Free energy of the Blume–Capel model on the trilayer square lattice

The infinite trilayer square lattice has sites A, B and C in each cell (x,y). The bonds are A–A(1,0), A–A(0,1), A–B, B–B(1,0), B–B(0,1), B–C, C–C(1,0), C–C(0,1) and their translates, where a bare letter means cell 0. Each site has a spin σ = +1, 0 or −1. The Boltzmann weight has a factor (6/5)^(σᵢσⱼ) for each bond and 6^(σᵢ²) for each site. Z sums these weights on a box of N sites with free boundaries. Bound p = lim (ln Z)/N, which is −βf per site.

Bounds are rounded outwards (lower ones down, upper ones up). Gaps and percentages come from the printed numbers.

Give the states +, 0, − independent probabilities (6/13, 1/13, 6/13) on every site. By Gibbs–Bogoliubov, p is at least any state's entropy plus its mean log weight, here 0.9110 + (12/13) ln 6, so p ≥ 2.5649.

Order the sites by y, then x, then letter, and write the weight as a product of one factor W per site, which depends on that site and on a few earlier ones, its shield. Summing over the last site turns its W into a number R(shield), and so on backwards, so each site multiplies Z by between min R and max R. Moving a positive factor from some sites in one W to their translates in another leaves p unchanged, and can make R more even. Each site is numbered 0, and its shield 1, 2, … is the first k of its list, but always includes those before the semicolon, with which it interacts.
A: A(−1,0), A(0,−1); B(−1,0), B(0,−1), A(1,−1), B(1,−1), C(−1,0), A(2,−1)
B: A, B(−1,0), B(0,−1); C(−1,0), B(1,−1), C(0,−1), C(1,−1), B(2,−1)
C: B, C(−1,0), C(0,−1); C(1,−1), B(1,−1), C(2,−1), A, B(−1,0)
Shield states are listed up to reversing all spins.

With nothing moved, only the sites that interact with site 0 matter.
A: W = (6/5)^(σ₀σ₁ + σ₀σ₂) · 6^(σ₀²), so R(++) = 216/25 + 1 + 25/6 = 2071/150, R(+0) = R(0+) = 36/5 + 1 + 5 = 66/5, R(+−) = R(00) = 2×6 + 1 = 13.
B: W = (6/5)^(σ₀σ₁ + σ₀σ₂ + σ₀σ₃) · 6^(σ₀²), so R(+++) = 10.37 + 1 + 3.47 = 14.84, R(++0) = R(+0+) = R(0++) = 8.64 + 1 + 4.17 = 13.81, R(+0−) = R(+−0) = R(0+−) = R(000) = 2×6.00 + 1 = 13.00, and otherwise R = 13.20.
C: W = (6/5)^(σ₀σ₁ + σ₀σ₂ + σ₀σ₃) · 6^(σ₀²), so R(+++) = 10.37 + 1 + 3.47 = 14.84, R(++0) = R(+0+) = R(0++) = 8.64 + 1 + 4.17 = 13.81, R(+0−) = R(+−0) = R(0+−) = R(000) = 2×6.00 + 1 = 13.00, and otherwise R = 13.20.
Hence, rounding outwards, 13 × 13.00 × 13.00 ≤ e^(3p) ≤ 2071/150 × 14.85 × 14.85, and 2.564 ≤ p ≤ 2.674.

At k = 4, move factors from 1 of B to 0 of A; 1,2 of B to 0,3 of A; 1,3 of B to 0,4 of A; 1,2 of C to 0,4 of B and 2,3 of C to 0,4 of C.
A: W = (6/5)^(σ₀σ₁ + σ₀σ₂) · 6^(σ₀²) · (76/75)^(σ₀²) · (30/29)^(σ₀σ₃ + σ₀σ₄). The 41 sums run from R(+−+−) = 2×6.08 + 1 = 13.16 to R(++++) = 9.369 + 1 + 3.945 ≈ 14.31.
B: W = (6/5)^(σ₀σ₁ + σ₀σ₂ + σ₀σ₃) · 6^(σ₀²) · (75/76)^(σ₁²) · (29/30)^(σ₁σ₂ + σ₁σ₃) · (34/33)^(σ₀σ₄). The 41 sums run from R(++−−) = 6.90 + 0.99 + 5.08 = 12.97 to R(+−−−) = 5.13 + 1.06 + 7.83 = 14.02.
C: W = (6/5)^(σ₀σ₁ + σ₀σ₂ + σ₀σ₃) · 6^(σ₀²) · (33/34)^(σ₁σ₂) · (26/25)^(σ₀σ₄ − σ₂σ₃). The 41 sums run from R(+0−0) = 2×6.00 + 1 = 13.00 to R(+−++) = 8.024 + 1.072 + 5.152 ≈ 14.25.
Hence, rounding outwards, 13.16 × 12.96 × 13.00 ≤ e^(3p) ≤ 14.32 × 14.02 × 14.25, and 2.567 ≤ p ≤ 2.653.

Next, arbitrary moved factors are optimized for each side separately, the lower one by a local search. The upper bound is then the Markov entropy decomposition, which replaces the entropy per site by that of a site given its shield. Gaps are relative to Δ = p − 2.2931, the gain over uniformly random states, which is 0.312 at the midpoint of the best bounds.
k | shield states | p ≥ | p ≤ | gap/Δ | time
2 | 33 | 2.572 | 2.667 | 30% | 0.1 s
3 | 42 | 2.572 | 2.651 | 25% | 0.1 s
4 | 123 | 2.573 | 2.636 | 20% | 0.3 s
5 | 366 | 2.589 | 2.623 | 11% | 0.7 s
6 | 1,095 | 2.596 | 2.615 | 6.1% | 2 s
7 | 3,282 | 2.598 | 2.613 | 4.8% | 6 s
8 | 9,843 | 2.599 | 2.611 | 3.8% | 30 s

Adding B(1,−1) for A, C(0,−1) for B and C(2,−1) for C at k = 6 divides the gap by 1.8, while adding B(−1,0) for A at k = 3 removes 17% of it. The Bethe approximation, 2.6027, is not excluded by the bounds. At k = 5, the upper bound is 2.674 with nothing moved, 2.667 with one-site factors and 2.623 with pairs, as with all factors.

The local distribution that attains the k = 8 upper bound has, uncertified, ⟨σᵢσⱼ⟩ = 0.218 and ⟨σᵢ²⟩ = 0.931, against 0 and 0.923 in the product state. With the weight 6^(σᵢ²) changed to w^(σᵢ²), the bounds on p are these.
w | product state ≥ | k = 5 ≥ | k = 5 ≤
5/2 | 1.791 | 1.811 | 1.839
4 | 2.197 | 2.219 | 2.251
5 | 2.397 | 2.421 | 2.455
6 | 2.564 | 2.589 | 2.623
8 | 2.833 | 2.858 | 2.894
10 | 3.044 | 3.070 | 3.107
20 | 3.713 | 3.740 | 3.779